A pentagon in the magnetic field B = 2

The vertices are (2, 0), (5, 2), (4, 4), (2, 4) and (0, 1). Bound the lowest eigenvalue λ₁ of the continuum (−i∇ − A)², with curl A = B and hard walls.

Bounds, including that on |A|, are rounded outwards (lower ones down, upper ones up). Percentages come from the printed bounds.

The flux is 2×12/2π = 3.82 quanta. Take A = B(0.1x − 0.5y + 0.7, 0.5x − 0.1y − 1.1).

corner | A/B | squared
(2, 0) | (0.9, −0.1) | 0.82
(5, 2) | (0.2, 1.2) | 1.48
(4, 4) | (−0.9, 0.5) | 1.06
(2, 4) | (−1.1, −0.5) | 1.46
(0, 1) | (0.2, −1.2) | 1.48

So |A| ≤ 1.22B, and by the triangle inequality no √λₙ moves faster than 1.22 per unit of B. If the bound so carried for level n exceeds Ritz value n − 1, Lehmann–Goerisch restores tight lower bounds below n. Each step thus spends at least one level. At B = 0, where Lehmann–Goerisch starts the chain from Liu's bound on a higher level, 1.7151 ≤ λ₁ ≤ 1.7152. Each row carries one bound to the next field, checks it against the Ritz value below it, and encloses λ₁ there.

at the old B | new B | carried bound | Ritz | λ₁
λ₂₉ ≥ 36.99 | 0.02 | (√36.99 − 0.0244)² ≥ 36.69 | λ₂₈ ≤ 34.93 | 1.715 to 1.716
λ₂₆ ≥ 32.94 | 0.04 | (√32.94 − 0.0244)² ≥ 32.66 | λ₂₅ ≤ 31.34 | 1.715 to 1.716
λ₂₃ ≥ 29.79 | 0.06 | (√29.79 − 0.0244)² ≥ 29.52 | λ₂₂ ≤ 28.62 | 1.715 to 1.716
λ₂₂ ≥ 28.35 | 0.1 | (√28.35 − 0.0488)² ≥ 27.83 | λ₂₁ ≤ 26.94 | 1.716 to 1.717
λ₂₁ ≥ 26.68 | 0.14 | (√26.68 − 0.0488)² ≥ 26.17 | λ₂₀ ≤ 25.24 | 1.718 to 1.719
λ₁₉ ≥ 24.62 | 0.16 | (√24.62 − 0.0244)² ≥ 24.37 | λ₁₈ ≤ 23.91 | 1.719 to 1.720
λ₁₇ ≥ 23.28 | 0.32 | (√23.28 − 0.1952)² ≥ 21.43 | λ₁₆ ≤ 20.99 | 1.733 to 1.734
λ₁₆ ≥ 20.88 | 0.4 | (√20.88 − 0.0976)² ≥ 19.99 | λ₁₅ ≤ 19.75 | 1.744 to 1.745
λ₁₅ ≥ 19.58 | 0.46 | (√19.58 − 0.0732)² ≥ 18.93 | λ₁₄ ≤ 18.69 | 1.753 to 1.754
λ₁₄ ≥ 18.59 | 0.52 | (√18.59 − 0.0732)² ≥ 17.96 | λ₁₃ ≤ 17.78 | 1.764 to 1.765
λ₁₃ ≥ 17.65 | 0.62 | (√17.65 − 0.122)² ≥ 16.63 | λ₁₂ ≤ 16.44 | 1.785 to 1.786
λ₁₂ ≥ 16.35 | 0.7 | (√16.35 − 0.0976)² ≥ 15.57 | λ₁₁ ≤ 15.31 | 1.804 to 1.805
λ₁₁ ≥ 15.26 | 0.8 | (√15.26 − 0.122)² ≥ 14.32 | λ₁₀ ≤ 14.21 | 1.831 to 1.832
λ₁₀ ≥ 14.14 | 1 | (√14.14 − 0.244)² ≥ 12.36 | λ₉ ≤ 12.18 | 1.896 to 1.897
λ₉ ≥ 12.15 | 1.04 | (√12.15 − 0.0488)² ≥ 11.81 | λ₈ ≤ 11.68 | 1.910 to 1.911
λ₈ ≥ 11.64 | 1.18 | (√11.64 − 0.1708)² ≥ 10.50 | λ₇ ≤ 10.45 | 1.965 to 1.966
λ₇ ≥ 10.38 | 1.36 | (√10.38 − 0.2196)² ≥ 9.013 | λ₆ ≤ 8.877 | 2.045 to 2.046
λ₆ ≥ 8.865 | 1.58 | (√8.865 − 0.2684)² ≥ 7.338 | λ₅ ≤ 7.209 | 2.156 to 2.157
λ₅ ≥ 7.200 | 1.62 | (√7.200 − 0.0488)² ≥ 6.940 | λ₄ ≤ 6.777 | 2.177 to 2.178
λ₄ ≥ 6.773 | 1.96 | (√6.773 − 0.4148)² ≥ 4.786 | λ₃ ≤ 4.700 | 2.379 to 2.380
λ₃ ≥ 4.694 | 2 | (√4.694 − 0.0488)² ≥ 4.484 | λ₂ ≤ 3.284 | 2.40537 to 2.40540

After 21 steps with 466 quintic functions (5.0 s), 2.40537 ≤ λ₁ ≤ 2.40540, a width of 0.0043% of the magnetic shift, which is about 2.40540 − 1.7151 = 0.6903. Also 3.283 ≤ λ₂ ≤ 3.284. The Landau bound λ₁ ≥ B reaches 83% of λ₁, and the diamagnetic bound, which is the field-free 1.7151, reaches 71%. Uncertified, the field-free state has the position covariance C ≈ [0.447, 0.135; 0.135, 0.394], so its shift B² det C/tr C ≈ 0.751 in the best linear gauge is 1.09 times the true one.